Three Coulomb attractions of strengths 3, 4 and 6 between masses 3, 3 and 4

In the 3D continuum (ħ = 1), three particles with masses 3, 3 and 4 have
H = p₁²/6 + p₂²/6 + p₃²/8 − 3/r₁₂ − 4/r₁₃ − 6/r₂₃.
E is the bottom of the spectrum at zero total momentum, with no exchange symmetry imposed.

Final and intermediate bounds are rounded outwards (lower ones down, upper ones up), with their coefficients rounded in the safe direction and the minima after the result to the nearest. Gaps come from the printed bounds.

1. Pairs. If the momentum k is conjugate to a separation r, then ak² − g/r is a hydrogen atom, so at least −g²/(4a). A sum of such terms is at least the sum of their minima. If each particle splits its kinetic energy equally among its pairs, they get a = 1/6, 7/48, 7/48, and E ≥ −(9/(1/6) + 16/(7/48) + 36/(7/48))/4 = −1437/14 ≥ −102.65.

2. Pairs at zero total momentum. Each of these momenta is conjugate to its pair's separation, and is squared using p₁ + p₂ + p₃ = 0:
k₁₂ = 0.6p₁ − 0.4p₂, k₁₂² = 0.6p₁² + 0.4p₂² − 0.24p₃²
k₁₃ = 2p₁/3 − p₃/3, k₁₃² = 2p₁²/3 − 2p₂²/9 + p₃²/3
k₂₃ = 0.6p₂ − 0.4p₃, k₂₃² = −0.24p₁² + 0.6p₂² + 0.4p₃²
The kinetic energy is at least 0.158k₁₂² + 0.195k₁₃² + 0.244k₂₃², term by term:
p₁²: 0.6·0.158 + (2/3)·0.195 − 0.24·0.244 ≤ 1/6
p₂²: 0.4·0.158 − (2/9)·0.195 + 0.6·0.244 ≤ 1/6
p₃²: −0.24·0.158 + (1/3)·0.195 + 0.4·0.244 ≤ 1/8
So E ≥ −(9/0.158 + 16/0.195 + 36/0.244)/4 ≥ −71.64.

3. Local energy. The positive ψ = exp(−9r₁₂/2 − 48r₁₃/7 − 72r₂₃/7) cancels every 1/r, and by Barta's inequality E is at least the least value of
Hψ/ψ = −27/4 − 96/7 − 216/7 − (72/7)·cos θ₁ − (108/7)·cos θ₂ − (864/49)·cos θ₃,
where θᵢ is the triangle's angle at i. With unit vectors eᵢ along the opposite sides, taken round the triangle, Σ wᵢ cos θᵢ = w₁w₂w₃(Σ 1/wᵢ² − |Σ eᵢ/wᵢ|²)/2. Dropping the square leaves ((864/49)·(108/7)/(72/7) + (864/49)·(72/7)/(108/7) + (108/7)·(72/7)/(864/49))/2 = 2313/98. So E ≥ −74.93.

4. A trial state. Any state's mean energy bounds E from above. Put r₁₂ = x + y, r₁₃ = x + z, r₂₃ = y + z, with volume r₁₂r₁₃r₂₃ dx dy dz. For the weight exp(−αx − βy − γz), let Π = αβγ. In units of 1/Π³, the overlap (the integral of 1) is 2(α + β + γ)(αβ + αγ + βγ) − 4Π, and the integral of 1/r₁₂ is 2α²β² + (α + β + γ)Π. By parts, ψ = e^(−F) has ⟨p²⟩ = ⟨∇²F⟩/2. Take ψ = exp(−r₁₂ − 3r₁₃/2 − 2r₂₃).
ψ² has (α, β, γ) = (5, 6, 7), Π = 210 and overlap 2·18·107 − 4·210 = 3012. 1/r₁₂ gives 2·30² + 3780 = 5580, 1/r₁₃ gives 2·35² + 3780 = 6230 and 1/r₂₃ gives 2·42² + 3780 = 7308.
Then p₁² gives 5580 + (3/2)·6230 = 14925, p₂² gives 5580 + 2·7308 = 20196 and p₃² gives (3/2)·6230 + 2·7308 = 23961. The kinetic energy is (1/6)·14925 + (1/6)·20196 + (1/8)·23961 = 70789/8 and the net attraction is 3·5580 + 4·6230 + 6·7308 = 85508.
Multiplying the exponents by λ gives ⟨H⟩ ≤ 2.9378λ² − 28.389λ. At λ ≈ 4.832, E ≤ −28.389²/(4·2.9378) ≤ −68.58.

Result: −71.64 ≤ E ≤ −68.58. Relative to the trial state's total binding, 68.58, the gaps are 49.7% (equal shares), 4.5% (tuned shares) and 9.3% (local energy). A large basis gives −68.65 (uncertified), 2.99 above the lower bound and 0.07 below the upper.

Since ⟨k²⟩ ≥ ⟨1/r⟩², step 2 also shows that the true ground state has Σ a(⟨1/r⟩ − g/(2a))² ≤ 71.64 − 68.58 = 3.06. Hence
⟨1/r₁₂⟩ lies within √(3.06/0.158) of 3/(2·0.158), so between 5.09 and 13.90; the trial state has 8.95.
⟨1/r₁₃⟩ lies within √(3.06/0.195) of 4/(2·0.195), so between 6.2 and 14.3; the trial state has 9.99.
⟨1/r₂₃⟩ lies within √(3.06/0.244) of 6/(2·0.244), so between 8.7 and 15.9; the trial state has 11.7.

Second case. Three particles with masses 3, 3 and 4 have
H = p₁²/6 + p₂²/6 + p₃²/8 − 4/r₁₂ − 3/r₁₃ − 4/r₂₃.

1. Pairs. If each particle splits its kinetic energy equally among its pairs, they get a = 1/6, 7/48, 7/48, and E ≥ −(16/(1/6) + 9/(7/48) + 16/(7/48))/4 = −468/7 ≥ −66.86.

2. Pairs at zero total momentum.
k₁₂ = 0.55p₁ − 0.45p₂, k₁₂² = 0.55p₁² + 0.45p₂² − 0.2475p₃²
k₁₃ = 0.56p₁ − 0.44p₃, k₁₃² = 0.56p₁² − 0.2464p₂² + 0.44p₃²
k₂₃ = p₂/2 − p₃/2, k₂₃² = −p₁²/4 + p₂²/2 + p₃²/2
The kinetic energy is at least 0.226k₁₂² + 0.169k₁₃² + 0.213k₂₃², term by term:
p₁²: 0.55·0.226 + 0.56·0.169 − (1/4)·0.213 ≤ 1/6
p₂²: 0.45·0.226 − 0.2464·0.169 + (1/2)·0.213 ≤ 1/6
p₃²: −0.2475·0.226 + 0.44·0.169 + (1/2)·0.213 ≤ 1/8
So E ≥ −(16/0.226 + 9/0.169 + 16/0.213)/4 ≥ −49.80.

3. Local energy. The positive ψ = exp(−6r₁₂ − 36r₁₃/7 − 48r₂₃/7) cancels every 1/r, and by Barta's inequality E is at least the least value of
Hψ/ψ = −12 − 54/7 − 96/7 − (72/7)·cos θ₁ − (96/7)·cos θ₂ − (432/49)·cos θ₃,
where θᵢ is the triangle's angle at i. Dropping the square leaves ((96/7)·(72/7)/(432/49) + (96/7)·(432/49)/(72/7) + (72/7)·(432/49)/(96/7))/2 = 842/49. So E ≥ −50.62.

4. A trial state. Take ψ = exp(−2r₁₂ − 2r₁₃ − 5r₂₃/2).
ψ² has (α, β, γ) = (8, 9, 9), Π = 648 and overlap 2·26·225 − 4·648 = 9108. 1/r₁₂ gives 2·72² + 16848 = 27216, 1/r₁₃ gives 2·72² + 16848 = 27216 and 1/r₂₃ gives 2·81² + 16848 = 29970.
Then p₁² gives 2·27216 + 2·27216 = 108864, p₂² gives 2·27216 + (5/2)·29970 = 129357 and p₃² gives 2·27216 + (5/2)·29970 = 129357. The kinetic energy is (1/6)·108864 + (1/6)·129357 + (1/8)·129357 = 446985/8 and the net attraction is 4·27216 + 3·27216 + 4·29970 = 310392.
Multiplying the exponents by λ gives ⟨H⟩ ≤ 6.1346λ² − 34.079λ. At λ ≈ 2.778, E ≤ −34.079²/(4·6.1346) ≤ −47.32.

Result: −49.80 ≤ E ≤ −47.32. Relative to the trial state's total binding, 47.32, the gaps are 41.3% (equal shares), 5.2% (tuned shares) and 7.0% (local energy). A large basis gives −47.38 (uncertified).

In the trial state at λ = 2.778, ⟨p₁²⟩ ≈ 92.241, ⟨p₂²⟩ ≈ 109.61 and ⟨p₃²⟩ ≈ 109.61. The pair terms of step 2 then average:
12: 0.226·72.929 − 4·8.3011 ≈ −16.72, against the minimum −17.70
13: 0.169·72.875 − 3·8.3011 ≈ −12.59, against the minimum −13.31
23: 0.213·86.550 − 4·9.1410 ≈ −18.13, against the minimum −18.78

Third case. Three particles with masses 3, 3 and 4 have
H = p₁²/6 + p₂²/6 + p₃²/8 − 6/r₁₂ − 1/r₁₃ − 3/r₂₃.

1. Pairs. If each particle splits its kinetic energy equally among its pairs, they get a = 1/6, 7/48, 7/48, and E ≥ −(36/(1/6) + 1/(7/48) + 9/(7/48))/4 = −498/7 ≥ −71.15.

2. Pairs at zero total momentum.
k₁₂ = 0.6p₁ − 0.4p₂, k₁₂² = 0.6p₁² + 0.4p₂² − 0.24p₃²
k₁₃ = p₁/3 − 2p₃/3, k₁₃² = p₁²/3 − 2p₂²/9 + 2p₃²/3
k₂₃ = 0.28p₂ − 0.72p₃, k₂₃² = −0.2016p₁² + 0.28p₂² + 0.72p₃²
The kinetic energy is at least 0.308k₁₂² + 0.0715k₁₃² + 0.21k₂₃², term by term:
p₁²: 0.6·0.308 + (1/3)·0.0715 − 0.2016·0.21 ≤ 1/6
p₂²: 0.4·0.308 − (2/9)·0.0715 + 0.28·0.21 ≤ 1/6
p₃²: −0.24·0.308 + (2/3)·0.0715 + 0.72·0.21 ≤ 1/8
So E ≥ −(36/0.308 + 1/0.0715 + 9/0.21)/4 ≥ −43.44.

3. Local energy. The positive ψ = exp(−9r₁₂ − 12r₁₃/7 − 36r₂₃/7) cancels every 1/r, and by Barta's inequality E is at least the least value of
Hψ/ψ = −27 − 6/7 − 54/7 − (36/7)·cos θ₁ − (108/7)·cos θ₂ − (108/49)·cos θ₃,
where θᵢ is the triangle's angle at i. With unit vectors eᵢ along the opposite sides, taken round the triangle, Σ wᵢ cos θᵢ = w₁w₂w₃(Σ 1/wᵢ² − |Σ eᵢ/wᵢ|²)/2. Here that vector's length is at least 49/108 − 7/108 − 7/36 ≥ 0, so the cosine terms are largest on a line with particle 3 in the middle, where they give 108/7 + 36/7 − 108/49 = 900/49. So E ≥ −53.94.

4. A trial state. Take ψ = exp(−5r₁₂/2 − r₁₃ − 3r₂₃/2).
ψ² has (α, β, γ) = (7, 8, 5), Π = 280 and overlap 2·20·131 − 4·280 = 4120. 1/r₁₂ gives 2·56² + 5600 = 11872, 1/r₁₃ gives 2·35² + 5600 = 8050 and 1/r₂₃ gives 2·40² + 5600 = 8800.
Then p₁² gives (5/2)·11872 + 8050 = 37730, p₂² gives (5/2)·11872 + (3/2)·8800 = 42880 and p₃² gives 8050 + (3/2)·8800 = 21250. The kinetic energy is (1/6)·37730 + (1/6)·42880 + (1/8)·21250 = 64365/4 and the net attraction is 6·11872 + 8050 + 3·8800 = 105682.
Multiplying the exponents by λ gives ⟨H⟩ ≤ 3.9057λ² − 25.650λ. At λ ≈ 3.284, E ≤ −25.650²/(4·3.9057) ≤ −42.11.

Result: −43.44 ≤ E ≤ −42.11. Relative to the trial state's total binding, 42.11, the gaps are 69.0% (equal shares), 3.2% (tuned shares) and 28.1% (local energy). A large basis gives −42.26 (uncertified).

In the trial state at λ = 3.284, ⟨p₁²⟩ ≈ 98.763, ⟨p₂²⟩ ≈ 112.24 and ⟨p₃²⟩ ≈ 55.625. The pair terms of step 2 then average:
12: 0.308·90.804 − 6·9.4630 ≈ −28.81, against the minimum −29.22
13: 0.0715·45.062 − 6.4166 ≈ −3.19, against the minimum −3.50
23: 0.21·51.567 − 3·7.0144 ≈ −10.21, against the minimum −10.71